Handy–Bessis bounds for the potential −0.5/r − 0.25r + 4r³ + r⁴ (two dimensions, ℓ = 0)

A particle in two dimensions has H = ½p² + V(r), with V = −0.5/r − 0.25r + 4r³ + r⁴ and ħ = m = 1. Its angular momentum is ℓ = 0. Bound the lowest level of this sector, E₀.

Bounds, including derived ones, are rounded outwards (lower ones down, upper ones up). Widths come from the printed numbers.

The reduced radial function u obeys −0.5u″ + Uu = Eu, with U = −0.125r⁻² − 0.5r⁻¹ − 0.25r + 4r³ + r⁴, and vanishes at the origin like √r. The lowest state has no node, so μₜ = ∫rᵗ Gu dr, with G = √r, are the moments of a positive measure. For a test function Gh, (H − E)Gh = GR with
  R = −0.5h″ − 0.5r⁻¹h′ + (r⁴ + 4r³ − 0.25r − 0.5r⁻¹ − E)h.
At E = E₀, ∫GRu dr = 0. Taking h = rᵗ gives
  μₜ₊₄ + 4μₜ₊₃ − 0.25μₜ₊₁ − Eμₜ − 0.5μₜ₋₁ − 0.5t²μₜ₋₂ = 0
With μ₀ = 1, in terms of E, μ₁, μ₋₁, μ₂ and μ₃,
  μ₄ = E + 0.25μ₁ + 0.5μ₋₁ − 4μ₃
  μ₅ = 0.5 − 4E − μ₁ + Eμ₁ − 1.5μ₋₁ + 0.25μ₂ + 16μ₃
  μ₆ = 16E + 4.5μ₁ − 4Eμ₁ + 6μ₋₁ − μ₂ + Eμ₂ − 63.75μ₃
  μ₇ = (−1020E − 215μ₁ + 256Eμ₁ − 382μ₋₁ + 72μ₂ − 64Eμ₂ + 4064μ₃ + 16Eμ₃)/16

Their Hankel matrix must be positive, also when weighted by r⁻¹. For instance,
  μ₂μ₄ − μ₃² = Eμ₂ + 0.25μ₁μ₂ − 4μ₂μ₃ + 0.5μ₂μ₋₁ − μ₃² ≥ 0
  μ₃μ₅ − μ₄² = (−16E² − 8Eμ₁ + 8μ₃ + 64Eμ₃ − 16Eμ₋₁ − μ₁² + 16μ₁μ₃ + 16Eμ₁μ₃ − 4μ₁μ₋₁ + 4μ₂μ₃ + 40μ₃μ₋₁ − 4μ₋₁²)/16 ≥ 0
Where that fails, some h has R > 0, which the integral above forbids at E₀. At E = 0,
  h = r² − 3r + 2.5
  h′ = 2r − 3
  h″ = 2
  R = r⁶ + r⁵ − 9.5r⁴ + 9.75r³ + 0.75r² − 1.125r − 0.5 + 0.25r⁻¹
R is positive for r > 0, with minimum 0.19 at r ≈ 0.380. As h > 0 too, the local energy E + R/h exceeds E, and E₀ > 0 (Barta).
At E = 1.1,
  h = r⁴ − 3.7r³ + 3r² + 2.8r − 3.44
  h′ = 4r³ − 11.1r² + 6r + 2.8
  h″ = 12r² − 22.2r + 6
  R = r⁸ + 0.3r⁷ − 11.8r⁶ + 14.55r⁵ + 7.585r⁴ − 10.94r³ − 10.15r² + 12.93r − 3.616 + 0.32r⁻¹
R is positive for r > 0, with minimum 0.032 at r ≈ 0.844. Here h changes sign at r ≈ 1.30. Kept only where h < 0, so that hR < 0, the test function is a trial state of energy below E, so E₀ < 1.1.
The table has the best bounds found as more moments are used, each with an exactly checked h. Diagonalization guides the search for E. The interval's width is relative to the first excitation energy in this sector, E₁ − E₀ ≈ 7.58.

moments up to | matrix size | E₀ | width | seconds
r⁴ | 3 | none | — | 0.02
r⁶ | 4 | ≥ 0.3 | — | 0.04
r⁸ | 5 | [0.56, 1.03] | 0.062 | 0.05
r¹⁰ | 6 | [0.822, 0.96] | 0.018 | 0.06
r¹² | 7 | [0.828, 0.8545] | 0.0035 | 0.07
r¹⁴ | 8 | [0.8498, 0.8545] | 6.2×10⁻⁴ | 0.06
r¹⁶ | 9 | [0.8499, 0.85075] | 1.1×10⁻⁴ | 0.08
r²⁰ | 11 | [0.850574, 0.850594] | 2.6×10⁻⁶ | 0.1
r²⁴ | 13 | [0.85058646, 0.85058685] | 5.1×10⁻⁸ | 0.2

With moments up to r⁸: without the matrix weighted by r⁻¹, only E₀ ≥ −25.7 is found. Any positive factor may multiply both the measure and the test function, which changes the recursion. With moments up to r⁸, and factors scaled to the diagonalized state's size:

factor | E₀ | width
exp(−r) | [0.70, 1.4] | 0.092
exp(−2r) | [0.71, 1.4] | 0.091
exp(−6r) | [0.69, 1.9] | 0.16
exp(−r²) | [0.835, 1.05] | 0.028
exp(−2r²) | [0.79, 0.93] | 0.018
exp(−5r²) | [−189.8, 2.1] | 25

With the factor exp(−2r²),
  R = −0.5h″ + (4r − 0.5r⁻¹)h′ + (r⁴ + 4r³ − 8r² − 0.25r + 4 − 0.5r⁻¹ − E)h
  μₜ₊₄ + 4μₜ₊₃ − 8μₜ₊₂ − 0.25μₜ₊₁ + [4(t + 1) − E]μₜ − 0.5μₜ₋₁ − 0.5t²μₜ₋₂ = 0
At E = 0.77,
  h = r⁴ − 4r³ + 6.3r² − 3.9r + 3.85
  h′ = 4r³ − 12r² + 12.6r − 3.9
  h″ = 12r² − 24r + 12.6
  R = r⁸ − 17.7r⁶ + 53.05r⁵ − 41.92r⁴ − 16.395r³ + 34.924r² − 14.3095r + 1.7855 + 0.025r⁻¹
R is positive for r > 0, with minimum 0.040 at r ≈ 0.339. Also h > 0, so E₀ > 0.77.
At E = 0.95,
  h = r⁴ + 200r³ − 440r² + 297r − 340
  h′ = 4r³ + 600r² − 880r + 297
  h″ = 12r² + 1200r − 880
  R = r⁸ + 204r⁷ + 352r⁶ − 3063.25r⁵ + 4337.05r⁴ − 616.5r³ − 2324.25r² + 1498.85r − 305.5 + 21.5r⁻¹
R is positive for r > 0, with minimum 5.5 at r ≈ 0.624. Here h changes sign at r ≈ 1.87, so E₀ < 0.95.

moments up to | E₀ with this factor | width | seconds
r⁴ | none | — | 0.01
r⁶ | [0.1, 1.9] | 0.24 | 0.03
r⁸ | [0.79, 0.93] | 0.018 | 0.03
r¹⁰ | [0.8488, 0.863] | 0.0019 | 0.04
r¹² | [0.85037, 0.8513] | 1.2×10⁻⁴ | 0.06
r¹⁴ | [0.850569, 0.8505908] | 2.9×10⁻⁶ | 0.07
r¹⁶ | [0.8505861, 0.8505894] | 4.4×10⁻⁷ | 0.08
r²⁰ | [0.85058664, 0.85058667] | 4.0×10⁻⁹ | 0.1

Let E* be the lowest level for ℓ = 1. With test functions r^(3/2) exp(−2r²) h,
  R = −0.5h″ + (4r − 1.5r⁻¹)h′ + (r⁴ + 4r³ − 8r² − 0.25r + 8 − 0.5r⁻¹ − E)h
  μₜ₊₄ + 4μₜ₊₃ − 8μₜ₊₂ − 0.25μₜ₊₁ + [4(t + 2) − E]μₜ − 0.5μₜ₋₁ − 0.5t(t + 2)μₜ₋₂ = 0
  μ₄ = −8 + E + 0.25μ₁ + 0.5μ₋₁ + 8μ₂ − 4μ₃
  μ₅ = 32.5 − 4E − 13μ₁ + Eμ₁ − 0.5μ₋₁ − 31.75μ₂ + 24μ₃
  μ₆ = −190 + 24E + 54.5μ₁ − 4Eμ₁ + 6μ₋₁ + 175μ₂ + Eμ₂ − 127.75μ₃
At E = 4.87,
  h = r⁴ − 6r³ + 10r² − 4.5r + 8
  h′ = 4r³ − 18r² + 20r − 4.5
  h″ = 12r² − 36r + 20
  R = r⁸ − 2r⁷ − 22r⁶ + 83.25r⁵ − 69.37r⁴ − 25.78r³ + 39.425r² + 5.915r − 12.71 + 2.75r⁻¹
R is positive for r > 0, with minimum 0.17 at r ≈ 0.411. Also h > 0, so E* > 4.87.
At E = 4.975,
  h = r⁴ + r³ − 4.96r² + 2.23r − 7.4
  h′ = 4r³ + 3r² − 9.92r + 2.23
  h″ = 12r² + 6r − 9.92
  R = r⁸ + 5r⁷ − 8.96r⁶ − 25.86r⁵ + 59.975r⁴ − 31.675r³ − 8.5415r² + 12.49575r − 3.66 + 0.355r⁻¹
R is positive for r > 0, with minimum 0.0075 at r ≈ 0.650. Here h changes sign at r ≈ 1.95, so E* < 4.975.
Moments up to r²⁰ put E* in [4.96374603, 4.96374609], and E* − E₀ in [4.11315936, 4.11315945].